Envelope bounds from Coulomb and oscillator tangents

(a) A particle in four dimensions has H = −∇² + V with V = 8 ln(r² + 1) + 4√(r² + 1) (ħ²/2m = 1). E(n, ℓ) is the level with n radial nodes and angular momentum ℓ. Enclose E(0, 2), E(1, 2) and E(2, 1).
(b) As in (a), with V = 8 ln(r² + 2) + 4√(r² + 4).
(c) As in (a), with V = 8 ln(r² + 4) + 4√(r² + 16).

Bounds are rounded outwards (lower ones down, upper ones up). Percentage gaps come from the rounded numbers as printed.

(a) Here V′ = 16r/(r² + 1) + 4r/√(r² + 1), and
  (r²V′)′ = 4r²(2r² + 3)/(r² + 1)^(3/2) + 16r²(r² + 3)/(r² + 1)² ≥ 0
  (V′/r)′ = −4r/(r² + 1)^(3/2) − 32r/(r² + 1)² ≤ 0
So V is convex in −1/r and concave in r². It lies above each tangent A − Z/r, with levels A − Z²/(2n + 2ℓ + 3)², and below each tangent B + ω²r², with levels B + ω(4n + 2ℓ + 4).

E(0, 2). The best Coulomb contact solves r³V′ = 49/2, near r = 1.31. At r = 4/3, Z = r²V′ = 4352/225 and A = V + rV′ = 1588/75 + 8 ln(25/9), so E ≥ 1588/75 + 8 ln(25/9) − (4352/1575)² > 21.7. For the oscillator r³V′ = 32 near 1.44. At r = 3/2, ω² = V′/(2r) = 32/13 + 4√13/13 and B = V − rV′/2 = −72/13 + 17√13/13 + 8 ln(13/4), so E ≤ −72/13 + 17√13/13 + 8 ln(13/4) + 8√(32/13 + 4√13/13) < 23.8.

E(1, 2). The best Coulomb contact solves r³V′ = 81/2, near r = 1.56. At r = 3/2, Z = r²V′ = 216/13 + 27√13/13 and A = V + rV′ = 144/13 + 44√13/13 + 8 ln(13/4), so E ≥ 144/13 + 44√13/13 + 8 ln(13/4) − (24/13 + 3√13/13)² > 25.5. For the oscillator r³V′ = 72 near 1.92. At r = 2, ω² = V′/(2r) = 8/5 + 2√5/5 and B = V − rV′/2 = −32/5 + 12√5/5 + 8 ln 5, so E ≤ −32/5 + 12√5/5 + 8 ln 5 + 12√(8/5 + 2√5/5) < 30.8.

E(2, 1). The best Coulomb contact solves r³V′ = 81/2, near r = 1.56. At r = 3/2, Z = r²V′ = 216/13 + 27√13/13 and A = V + rV′ = 144/13 + 44√13/13 + 8 ln(13/4), so E ≥ 144/13 + 44√13/13 + 8 ln(13/4) − (24/13 + 3√13/13)² > 25.5. For the oscillator r³V′ = 98 near 2.16. At r = 2, ω² = V′/(2r) = 8/5 + 2√5/5 and B = V − rV′/2 = −32/5 + 12√5/5 + 8 ln 5, so E ≤ −32/5 + 12√5/5 + 8 ln 5 + 14√(8/5 + 2√5/5) < 34.0.

The bounds, and their gap as a share of the state's kinetic energy, are
level | lower | upper | numerical (uncertified) | kinetic energy (uncertified) | gap
E(0, 2) | 21.7 | 23.8 | 23.15 | 7.45 | 28%
E(1, 2) | 25.5 | 30.8 | 29.31 | 9.06 | 58%
E(2, 1) | 25.5 | 34.0 | 31.78 | 9.60 | 89%

(b) Here V′ = 16r/(r² + 2) + 4r/√(r² + 4), and
  (r²V′)′ = 8r²(r² + 6)/(r² + 4)^(3/2) + 16r²(r² + 6)/(r² + 2)² ≥ 0
  (V′/r)′ = −4r/(r² + 4)^(3/2) − 32r/(r² + 2)² ≤ 0
So V is convex in −1/r and concave in r².

E(0, 2). The best Coulomb contact solves r³V′ = 49/2, near r = 1.45. At r = 3/2, Z = r²V′ = 1539/85 and A = V + rV′ = 1876/85 + 8 ln(17/4), so E ≥ 1876/85 + 8 ln(17/4) − (1539/595)² > 26.95. For the oscillator r³V′ = 32 near 1.58. At r = 3/2, ω² = V′/(2r) = 228/85 and B = V − rV′/2 = 337/85 + 8 ln(17/4), so E ≤ 337/85 + 8 ln(17/4) + 8√(228/85) < 28.65.

E(1, 2). The best Coulomb contact solves r³V′ = 81/2, near r = 1.71. At r = 5/3, Z = r²V′ = 2000/129 + 500√61/549 and A = V + rV′ = 400/43 + 344√61/183 + 8 ln(43/9), so E ≥ 400/43 + 344√61/183 + 8 ln(43/9) − (2000/1161 + 500√61/4941)² > 30.18. For the oscillator r³V′ = 72 near 2.07. At r = 2, ω² = V′/(2r) = 4/3 + √2/2 and B = V − rV′/2 = −16/3 + 6√2 + 8 ln 6, so E ≤ −16/3 + 6√2 + 8 ln 6 + 12√(4/3 + √2/2) < 34.63.

E(2, 1). The best Coulomb contact solves r³V′ = 81/2, near r = 1.71. At r = 5/3, Z = r²V′ = 2000/129 + 500√61/549 and A = V + rV′ = 400/43 + 344√61/183 + 8 ln(43/9), so E ≥ 400/43 + 344√61/183 + 8 ln(43/9) − (2000/1161 + 500√61/4941)² > 30.18. For the oscillator r³V′ = 98 near 2.30. At r = 5/2, ω² = V′/(2r) = 32/33 + 4√41/41 and B = V − rV′/2 = −200/33 + 57√41/41 + 8 ln(33/4), so E ≤ −200/33 + 57√41/41 + 8 ln(33/4) + 14√(32/33 + 4√41/41) < 37.41.

The bounds, and their gap as a share of the state's kinetic energy, are
level | lower | upper | numerical (uncertified) | kinetic energy (uncertified) | gap
E(0, 2) | 26.95 | 28.65 | 28.274 | 6.18 | 28%
E(1, 2) | 30.18 | 34.63 | 33.634 | 7.87 | 57%
E(2, 1) | 30.18 | 37.41 | 35.893 | 8.49 | 85%

(c) Here V′ = 16r/(r² + 4) + 4r/√(r² + 16), and
  (r²V′)′ = 8r²(r² + 24)/(r² + 16)^(3/2) + 16r²(r² + 12)/(r² + 4)² ≥ 0
  (V′/r)′ = −4r/(r² + 16)^(3/2) − 32r/(r² + 4)² ≤ 0
So V is convex in −1/r and concave in r².

E(0, 2). The best Coulomb contact solves r³V′ = 49/2, near r = 1.65. At r = 5/3, Z = r²V′ = 108500/7137 and A = V + rV′ = 62936/2379 + 8 ln(61/9), so E ≥ 62936/2379 + 8 ln(61/9) − (15500/7137)² > 37.04. For the oscillator r³V′ = 32 near 1.79. At r = 7/4, ω² = V′/(2r) = 128/113 + 8√305/305 and B = V − rV′/2 = −392/113 + 561√305/610 + 8 ln(113/16), so E ≤ −392/113 + 561√305/610 + 8 ln(113/16) + 8√(128/113 + 8√305/305) < 38.33.

E(1, 2). The best Coulomb contact solves r³V′ = 81/2, near r = 1.92. At r = 2, Z = r²V′ = 16 + 16√5/5 and A = V + rV′ = 8 + 48√5/5 + 8 ln 8, so E ≥ 8 + 48√5/5 + 8 ln 8 − (16/9 + 16√5/45)² > 39.48. For the oscillator r³V′ = 72 near 2.30. At r = 5/2, ω² = V′/(2r) = 32/41 + 4√89/89 and B = V − rV′/2 = −200/41 + 153√89/89 + 8 ln(41/4), so E ≤ −200/41 + 153√89/89 + 8 ln(41/4) + 12√(32/41 + 4√89/89) < 43.13.

E(2, 1). The best Coulomb contact solves r³V′ = 81/2, near r = 1.92. At r = 2, Z = r²V′ = 16 + 16√5/5 and A = V + rV′ = 8 + 48√5/5 + 8 ln 8, so E ≥ 8 + 48√5/5 + 8 ln 8 − (16/9 + 16√5/45)² > 39.48. For the oscillator r³V′ = 98 near 2.53. At r = 5/2, ω² = V′/(2r) = 32/41 + 4√89/89 and B = V − rV′/2 = −200/41 + 153√89/89 + 8 ln(41/4), so E ≤ −200/41 + 153√89/89 + 8 ln(41/4) + 14√(32/41 + 4√89/89) < 45.33.

The bounds, and their gap as a share of the state's kinetic energy, are
level | lower | upper | numerical (uncertified) | kinetic energy (uncertified) | gap
E(0, 2) | 37.04 | 38.33 | 38.110 | 4.86 | 27%
E(1, 2) | 39.48 | 43.13 | 42.486 | 6.44 | 57%
E(2, 1) | 39.48 | 45.33 | 44.412 | 7.08 | 83%